Relaxation rate of a kinetically constrained spin chain

In equilibrium the sites of an infinite chain independently hold 0 or 1, with probabilities 2/5 and 3/5. Site i is redrawn at rate 1 in the surroundings 0·01, 0·10, 0·11, 1·00, 1·10, 1·11 (the dot is site i), and is frozen otherwise. Bound the generator's gap Δ.

All bounds are rounded outwards (lower ones down, upper ones up). The percentage width comes from the printed bounds.

Minus the generator is H = Σhᵢ, where hᵢ = g(1 − average over site i), and the rate g depends on the context, which is written with a dot for that site. A site with 11 on its right is always mobile, so that string can spread to free any site, and only constants are invariant.

On 2 free sites (in parentheses) between fixed ones, the nonzero blocks of H are
0(00,01,11)01: [[3,−3,0], [−2,5,−3], [0,−2,2]]/5, characteristic polynomial x(25x² − 50x + 19), eigenvalues 0, (5 − √6)/5, (5 + √6)/5
0(00,01,10,11)10 (and 1 more with this spectrum): [[6,−3,−3,0], [−2,5,0,−3], [−2,0,5,−3], [0,−2,−2,4]]/5, eigenvalues 0, 1 (×2), 2
0(01,10,11)00: [[3,0,−3], [0,3,−3], [−2,−2,4]]/5, eigenvalues 0, 3/5, 7/5
1(00,01,10,11)00 (and 2 more with this spectrum): [[3,0,−3,0], [0,3,0,−3], [−2,0,5,−3], [0,−2,−2,4]]/5, characteristic polynomial x(x − 1)(5x² − 10x + 3), eigenvalues 0, (5 − √10)/5, 1, (5 + √10)/5
1(00,01,10,11)01: [[6,−3,−3,0], [−2,5,0,−3], [−2,0,2,0], [0,−2,0,2]]/5, characteristic polynomial x(x − 1)(5x² − 10x + 2), eigenvalues 0, (5 − √15)/5, 1, (5 + √15)/5

On 3 free sites, the slowest blocks of H are
0(000,001,010,011,100,101,110,111)01: [[3,−3,0,0,0,0,0,0], [−2,8,0,−3,0,−3,0,0], [0,0,3,0,0,0,−3,0], [0,−2,0,5,0,0,0,−3], [0,0,0,0,6,−3,−3,0], [0,−2,0,0,−2,7,0,−3], [0,0,−2,0,−2,0,4,0], [0,0,0,−2,0,−2,0,4]]/5, eigenvalues 0, 0.126, 0.461, 0.765, 1.17, …
1(000,001,010,011,100,101,110,111)00: [[3,0,0,0,−3,0,0,0], [0,3,0,−3,0,0,0,0], [0,0,6,−3,0,0,−3,0], [0,−2,−2,7,0,0,0,−3], [−2,0,0,0,5,0,−3,0], [0,0,0,0,0,3,0,−3], [0,0,−2,0,−2,0,7,−3], [0,0,0,−2,0,−2,−2,6]]/5, eigenvalues 0, 0.234, 0.403, 0.686, 1.17, …
1(000,001,010,011,100,101,110,111)01: [[6,−3,0,0,−3,0,0,0], [−2,5,0,−3,0,0,0,0], [0,0,3,0,0,0,−3,0], [0,−2,0,5,0,0,0,−3], [−2,0,0,0,8,−3,−3,0], [0,0,0,0,−2,5,0,−3], [0,0,−2,0,−2,0,4,0], [0,0,0,−2,0,−2,0,4]]/5, characteristic polynomial x(25x² − 50x + 19)(625x⁵ − 3750x⁴ + 8125x³ − 7680x² + 2956x − 300), eigenvalues 0, 0.153, (5 − √6)/5, 0.690, 1.16, …

A short certificate, checked exactly, is M = 0.12{h₁,h₂} + 0.62{h₂,h₃} + 0.26{h₃,h₄} + 0.42{h₁,h₃} + 0.58{h₂,h₄} + {h₁,h₄} + ΣᵢΣ_P aᵢ(P) Pᵢ ≥ 0, where h = ΣP, with one projector P for each context:
context | a₁, a₂, a₃, a₄ | 1 − Σa
0·01 | 0.32, 0.15, 0.2, 0.3 | 0.03
0·10 | 0, 0.35, 0.37, 0.25 | 0.03
0·11 | 0, 0.4, 0.3, 0.27 | 0.03
1·00 | 0.06, 0.35, 0.45, 0.11 | 0.03
1·10 | 0.18, 0.45, 0.3, 0.04 | 0.03
1·11 | 0, 0.6, 0.3, 0.07 | 0.03
The anticommutators have total weight 1 at each distance up to 3, as in H², and farther terms commute and have products ≥ 0. So the translates of M add up to at most H² − 0.03H, and Δ ≥ 0.03.

Upper bounds. A test function Σₓe^(ikx)uₓ gives Δ ≤ f/S, its Dirichlet form over its variance, per site. Below, [w] is 1 where the string w occurs and 0 elsewhere. For u = [000000] at k = 0, f sums probability × rate × |change|² over one direction of each move that contributes: 00000(1→0)01 0.00147 × 2/5 × 4; 00000(1→0)1 288/78125 × 2/5 × 1; 10000(1→0)01 0.00221 × 2/5 × 1; 1(1→0)00000 288/78125 × 2/5 × 1. S is the Fourier sum of the covariances at all distances, and both come from unrounded values. The best few distinct bounds from each length of string, with k the best multiple of π/2 or π/3 for each u:
u | mean | covariance at distance 0, 1, … | k | S | f | Δ ≤
[0] | 2/5 | 6/25 | 0 | 6/25 | 594/3125 | 99/125
[00] | 4/25 | 84/625, 24/625 | 0 | 132/625 | 108/625 | 9/11
[10] | 6/25 | 114/625, −36/625 | π | 186/625 | 126/625 | 21/31
[000] | 8/125 | 936/15625, 336/15625, 96/15625 | 0 | 72/625 | 0.096768 | 21/25
[100] | 12/125 | 0.0868, −144/15625, −144/15625 | π/3 | 0.086784 | 0.071424 | 93/113
[0000] | 16/625 | 0.0249, 0.00958, 0.00344, 0.000983 | 0 | 20688/390625 | 3024/78125 | 315/431
[00000] | 32/3125 | 0.0101, 0.00399, 0.00153, 0.000551, … | 0 | 0.0226 | 0.0155 | 0.686
[000000] | 64/15625 | 0.00408, 0.00162, 0.000639, 0.000245, … | 0 | 0.00932 | 0.00619 | 0.665
Optimizing u on 2, 3, 7, 9 sites (2, 4, 64, 256 parameters, 0.3 s) gives Δ ≤ 0.674, 0.656, 0.494, 0.451 at k = π, π, 0, 0.

Lower bounds. Let εₘ be the least nonzero level of m consecutive terms with the worst fixed boundary. Terms more than 2 apart commute, so their products are ≥ 0, and ‖h‖ ≤ 1. Squaring the block and adding its translates, as Knabe did, then gives Δ ≥ (mεₘ − 2²)/(m − 2), which no length below makes positive. More flexibly, a semidefinite program makes Σᵢⱼhᵢhⱼ/(m − |i − j|) − γΣhᵢ/m + Y⊗1 − 1⊗Y ≥ 0 on the block, where Y acts on the excited states of m − 1 terms, within each class of strings that they connect. Over all translates Y cancels and only distant products are missing, so H² ≥ γH and Δ ≥ γ.
m | largest matrix | εₘ ≥ | that boundary | unknowns in Y | γ | seconds
3 | 8 | 0.1257 | 0…01 | 42 | 0.0484 | 0.03
4 | 16 | 0.1419 | 0…01 | 217 | 0.0721 | 0.05
5 | 32 | 0.1443 | 0…01 | 945 | 0.0727 | 0.3
6 | 64 | 0.1270 | 1…00 | 3937 | 0.0727 | 9
7 | 128 | 0.1149 | 1…00 | – | not run | 0.05
8 | 256 | 0.1065 | 1…00 | – | not run | 0.2

What mattered at m = 5. Each version of that inequality is limited by a worst block state (uncertified), whose products at distance 0, 1, … add up to about the best γ, in units of its energy. With Y = 0 it has 3, 3, 21, 35, 38% of its energy on successive terms, whereas Y forces equal shares.
version | % of its energy in the leading contexts | products by distance | γ
Y = 0 | 0·01: 54, 1·00: 26, 0·10: 9, 1·10: 8, the rest: 3 | 1.000, −0.706, −0.404, 0.017, 0.007 | none
no products beyond distance 2 | 1·00: 91, 1·10: 5, 0·10: 3, 1·11: 1, the rest: <1 | 1.0000, −0.9850, 0.0519 | 0.0669
full | 1·00: 92, 1·10: 5, 0·10: 2, the rest: 1 | 1.0000, −0.9869, 0.0560, 0.0034, 0.0002 | 0.0727

So 0.0727 ≤ Δ ≤ 0.451, a width of 84% of the upper bound.